A donor in a square quantum well in a strong magnetic field

A unit charge sits at the origin, and the electron is kept to −0.25 < z < 0.75 by hard walls, with no image forces. In effective atomic units the nonrelativistic electron has H = ½(p + A)² − 25 − 1/r, with A = 25(−y, x, 0), so B = 50, and the lowest Landau level is at 0. In the 3D continuum, enclose E, the lowest level with L_z = −3.

Bounds, including those on constants and percentages, are rounded outwards (lower ones down, upper ones up), as are the least and greatest depths. Gaps and percentages come from the printed numbers.

Binding is measured from the empty well's lowest level, ½π² ≈ 4.93480.

The Landau level n costs 50n. Let Vₙ(z) be the attraction's element between levels 0 and n. A unit charge at the origin has V₀ = 5·[(15 − 18ζ² + 12ζ⁴ − 8ζ⁶)g + 30ζ − 16ζ³ + 8ζ⁵]/48, with ζ = 5·|z| and g = √π exp(ζ²) erfc ζ. That peaks at (5/16)√(25π) ≤ 2.77, where (Vₙ/V₀)² = 1/16, 9/640 and 5/1024 for n = 1, 2, 3, and falls as 1/|z| − 0.08/|z|³. On n ≥ 1, a computed matrix norm gives 1/r ≤ 0.43n√B, so the attraction and E use at most 0.43/√50 + 4.9349/50 ≤ 0.16 of those levels' cost. Completing the square on them puts E between the lowest levels of the 1D wells V₀ and
  W = V₀ + Y/0.84,  Y = Σ Vₙχₙ over all n ≥ 1.
Freezing z gives χₙ = Vₙ/(50n), and Schur's test allows the smoothed χₙ = (50n + ½p_z²)⁻¹Vₙ, taken on the whole line. The table's Y is summed from unrounded Vₙ.
z | axial attraction | V₀ | V₁ | V₂ | frozen Y | smoothed Y
0 | ∞ | 2.77 | 0.692 | 0.33 | 0.011 | 0.0095
0.1 | 10.0 | 2.64 | 0.605 | 0.26 | 0.0082 | 0.0074
0.2 | 5.00 | 2.37 | 0.442 | 0.16 | 0.0042 | 0.0042
0.4 | 2.50 | 1.81 | 0.206 | 0.048 | 8.7e-4 | 9.8e-4

The nodes of u″ = −q²u, q² = 2(depth + ε), count the levels below ε. Take ε = 2.66 with the frozen W's greatest depth in each step, and ε = 2.81 with V₀'s least. Start from u(−0.25) = 0, and carry q and u′/u unrounded.
z | greatest | q | final u′/u | least | q | final u′/u
−0.25 to −0.1 | 2.66 | 3.26 | 6.13 | 2.21 | 3.17 | 6.16
−0.1 to 0.01 | 2.79 | 3.30 | 2.86 | 2.64 | 3.30 | 2.87
0.01 to 0.08 | 2.79 | 3.30 | 1.73 | 2.68 | 3.31 | 1.73
0.08 to 0.13 | 2.7 | 3.27 | 1.09 | 2.57 | 3.28 | 1.09
0.13 to 0.16 | 2.58 | 3.24 | 0.752 | 2.48 | 3.25 | 0.751
0.16 to 0.2 | 2.5 | 3.21 | 0.327 | 2.36 | 3.22 | 0.325
0.2 to 0.24 | 2.38 | 3.17 | −0.0774 | 2.24 | 3.18 | −0.0803
0.24 to 0.27 | 2.26 | 3.14 | −0.374 | 2.15 | 3.15 | −0.380
0.27 to 0.31 | 2.17 | 3.11 | −0.774 | 2.04 | 3.11 | −0.782
0.31 to 0.35 | 2.05 | 3.07 | −1.19 | 1.93 | 3.08 | −1.20
0.35 to 0.39 | 1.94 | 3.03 | −1.64 | 1.83 | 3.05 | −1.65
0.39 to 0.44 | 1.84 | 3.00 | −2.28 | 1.71 | 3.01 | −2.30
0.44 to 0.49 | 1.72 | 2.96 | −3.07 | 1.6 | 2.97 | −3.10
0.49 to 0.57 | 1.61 | 2.92 | −5.03 | 1.44 | 2.92 | −5.08
0.57 to 0.75 | 1.46 | 2.87 | −1540 | 1.18 | 2.82 | 2340 (after a node)
With 0 and 1 nodes, 2.66 ≤ E ≤ 2.81.

With fine steps, and χ₁ to χ_N smoothed and used in the trial f(z)(|0⟩ + Σχₙ|n⟩):
N | lower | upper | gap/binding | seconds
0 | 2.7248 | 2.7302 | 0.24% | 0.1
1 | 2.7251 | 2.7268 | 0.077% | 0.1
3 | 2.7252 | 2.7265 | 0.059% | 0.1
10 | 2.7252 | 2.7264 | 0.054% | 0.1
Relative gaps use the electron's binding energy at the best upper bound, 2.2084. The adiabatic approximation, which keeps V₀ alone, has its level between 2.7300 and 2.7302. So the fine steps account for a gap of at most 0.0091%, and that approximation misses between 0.16% and 0.23% of the binding.

The adiabatic state has ⟨V₀⟩ ≈ 2.22, ⟨z⟩ ≈ 0.24 and √⟨z²⟩ ≈ 0.300 (uncertified), and rms distance from the axis √(8/50) ≈ 0.400.

Varying L_z:
L_z | lower | upper
0 | 0.818 | 0.851
−1 | 1.9658 | 1.9709
−2 | 2.4385 | 2.4407
−3 | 2.7252 | 2.7264
−4 | 2.92591 | 2.92672
−5 | 3.07781 | 3.07838